5 bosons with linear and harmonic forces in 3D

In the 3D continuum (ħ = 1), 5 bosons have H = Σ pᵢ²/2 + Σ (rᵢⱼ + rᵢⱼ²/10), with 10 pairs. Bound the lowest energy E at zero total momentum.

Final and intermediate bounds are rounded outwards (lower ones down, upper ones up), with their coefficients rounded in the safe direction. Gaps come from the printed numbers.

1. Hall and Post's identity. At zero total momentum Σ pᵢ² = Σ (pᵢ − pⱼ)²/5, so H is 2/5 of a sum over pairs of h = −∇² + 5r/2 + r²/4.

2. A Coulomb envelope. Positive powers of r are convex in 1/r, so they lie above their tangents, and −∇² − g/r ≥ −g²/(2ℓ + 2)² at angular momentum ℓ.
Touching at r = 0.9, h ≥ −∇² + 5.1075 − 2.3895/r ≥ 5.1075 − 2.3895²/4 ≥ 3.6800.
So E ≥ 4·3.6800 = 14.72.

3. Local energies. If φu > 0 and Q = r(h − ε)(φu)/φ ≥ 0, then h ≥ ε at that angular momentum, by Barta's inequality. The polynomial u is the series solution of Q = 0, cut off and rounded down.
ε = 4.42, φ = exp(−1.3r − 0.2r²): Q = −ru″ − (2 − 2.6r − 0.8r²)u′ + (2.6 − 4.91r + 1.46r² + 0.09r³)u.
Then u = 1 + 1.3r gives Q ≥ 1.85r − 3.89r² + 1.98r³ + 0.117r⁴ ≥ r(r − 0.910)²(2.192 + 0.117r), term by term.
ε = 4.56, φ = exp(−1.7r − 0.2r²): Q = −ru″ − (2 − 3.4r − 0.8r²)u′ + (3.4 − 6.25r + 1.14r² + 0.09r³)u.
Then u = 1 + 1.7r + 0.885r² gives Q ≥ 0.902r² − 2.088r³ + 1.161r⁴ + 0.07965r⁵ ≥ r²(r − 0.829)²(1.293 + 0.07965r), term by term.
ε = 4.63, φ = exp(−2.1r − 0.2r²): Q = −ru″ − (2 − 4.2r − 0.8r²)u′ + (4.2 − 7.84r + 0.82r² + 0.09r³)u.
Then u = 1 + 2.1r + 1.63r² + 0.547r³ gives Q ≥ 0.02r + 0.01r² + 0.8304r³ − 1.451r⁴ + 0.5952r⁵ + 0.04923r⁶ ≥ r³(r − 1.08)²(0.7015 + 0.04923r), term by term.
ε = 4.667, φ = exp(−2.8r − 0.2r²): Q = −ru″ − (2 − 5.6r − 0.8r²)u′ + (5.6 − 11.307r + 0.26r² + 0.09r³)u.
Then u = 1 + 2.8r + 3.342r² + 2.248r³ + 0.9366r⁴ + 0.2440r⁵ + 0.03549r⁶ gives Q ≥ 0.001r + 0.01r² + 0.000406r³ + 0.002784r⁴ + 0.0000638r⁵ + 0.054136r⁶ − 0.083200r⁷ + 0.031187r⁸ + 0.0031941r⁹ ≥ r⁶(r − 1.14)²(0.03846 + 0.0031941r), term by term.
The first polynomial gives E ≥ 4·4.42 = 17.68, and the last E ≥ 4·4.667 = 18.668.

4. A trial state. With all 5 in exp(−r²/2), the relative motion has the oscillator energy 6, half of it kinetic, and Σ⟨rᵢⱼ⟩ = 10·2√(2/π) ≤ 15.958 and Σ⟨rᵢⱼ²⟩ = 10·3 = 30.

5. The upper bound. Stretching that state by t gives ⟨H⟩ ≤ 3/t² + 15.958t + 3t². At t = 0.67, E ≤ 18.722.

Result: 18.668 ≤ E ≤ 18.722. Relative to the trial state's kinetic energy, 3/0.67² ≈ 6.68, the gaps are 59.9% (Coulomb envelope), 15.6% (first polynomial) and 0.81% (last polynomial). The pair's numerical solution, which guided each ε, would give 18.686 (uncertified).

Second case. 5 bosons have H = Σ pᵢ²/2 + Σ (rᵢⱼ + rᵢⱼ²), with 10 pairs.

1. Hall and Post's identity. At zero total momentum Σ pᵢ² = Σ (pᵢ − pⱼ)²/5, so H is 2/5 of a sum over pairs of h = −∇² + 5r/2 + 5r²/2.

2. A Coulomb envelope.
Touching at r = 0.7, h ≥ −∇² + 7.175 − 2.94/r ≥ 7.175 − 2.94²/4 ≥ 5.014.
So E ≥ 4·5.014 ≥ 20.05.

3. Local energies.
ε = 6.61, φ = exp(−1.1r − 0.63r²): Q = −ru″ − (2 − 2.2r − 2.52r²)u′ + (2.2 − 4.04r − 0.272r² + 0.9124r³)u.
Then u = 1 + 1.1r gives Q ≥ 0.8r − 1.95r² + 0.613r³ + r⁴ ≥ r(r − 0.63)²(1.87 + r), term by term.
ε = 6.78, φ = exp(−1.6r − 0.63r²): Q = −ru″ − (2 − 3.2r − 2.52r²)u′ + (3.2 − 5.56r − 1.532r² + 0.9124r³)u.
Then u = 1 + 1.6r + 0.78r² gives Q ≥ 1.09r² − 1.95r³ + 0.264r⁴ + 0.711r⁵ ≥ r²(r − 0.85)²(1.47 + 0.711r), term by term.
ε = 6.83, φ = exp(−2r − 0.63r²): Q = −ru″ − (2 − 4r − 2.52r²)u′ + (4 − 7.05r − 2.54r² + 0.9124r³)u.
Then u = 1 + 2r + 1.49r² + 0.523r³ gives Q ≥ 0.01r + 0.004r² + 1.205r³ − 1.694r⁴ + 0.03105r⁵ + 0.4771r⁶ ≥ r³(r − 1.07)²(1.052 + 0.4771r), term by term.
ε = 6.851, φ = exp(−2.3r − 0.63r²): Q = −ru″ − (2 − 4.6r − 2.52r²)u′ + (4.6 − 8.361r − 3.296r² + 0.9124r³)u.
Then u = 1 + 2.3r + 2.133r² + 1.058r³ + 0.2857r⁴ gives Q ≥ 0.001r + 0.0091r² + 0.001107r³ + 0.79179r⁴ − 1.0500r⁵ + 0.023652r⁶ + 0.26067r⁷ ≥ r⁴(r − 1.13)²(0.6127 + 0.26067r), term by term.
The first polynomial gives E ≥ 4·6.61 = 26.44, and the last E ≥ 4·6.851 ≥ 27.40.

4. A trial state. As in the last case.

5. The upper bound. Stretching that state by t gives ⟨H⟩ ≤ 3/t² + 15.958t + 30t². At t = 0.5, E ≤ 27.48.

Result: 27.40 ≤ E ≤ 27.48. Relative to the trial state's kinetic energy, 3/0.5² = 12.0, the gaps are 61.9% (Coulomb envelope), 8.7% (first polynomial) and 0.67% (last polynomial). The pair's numerical solution would give 27.46 (uncertified).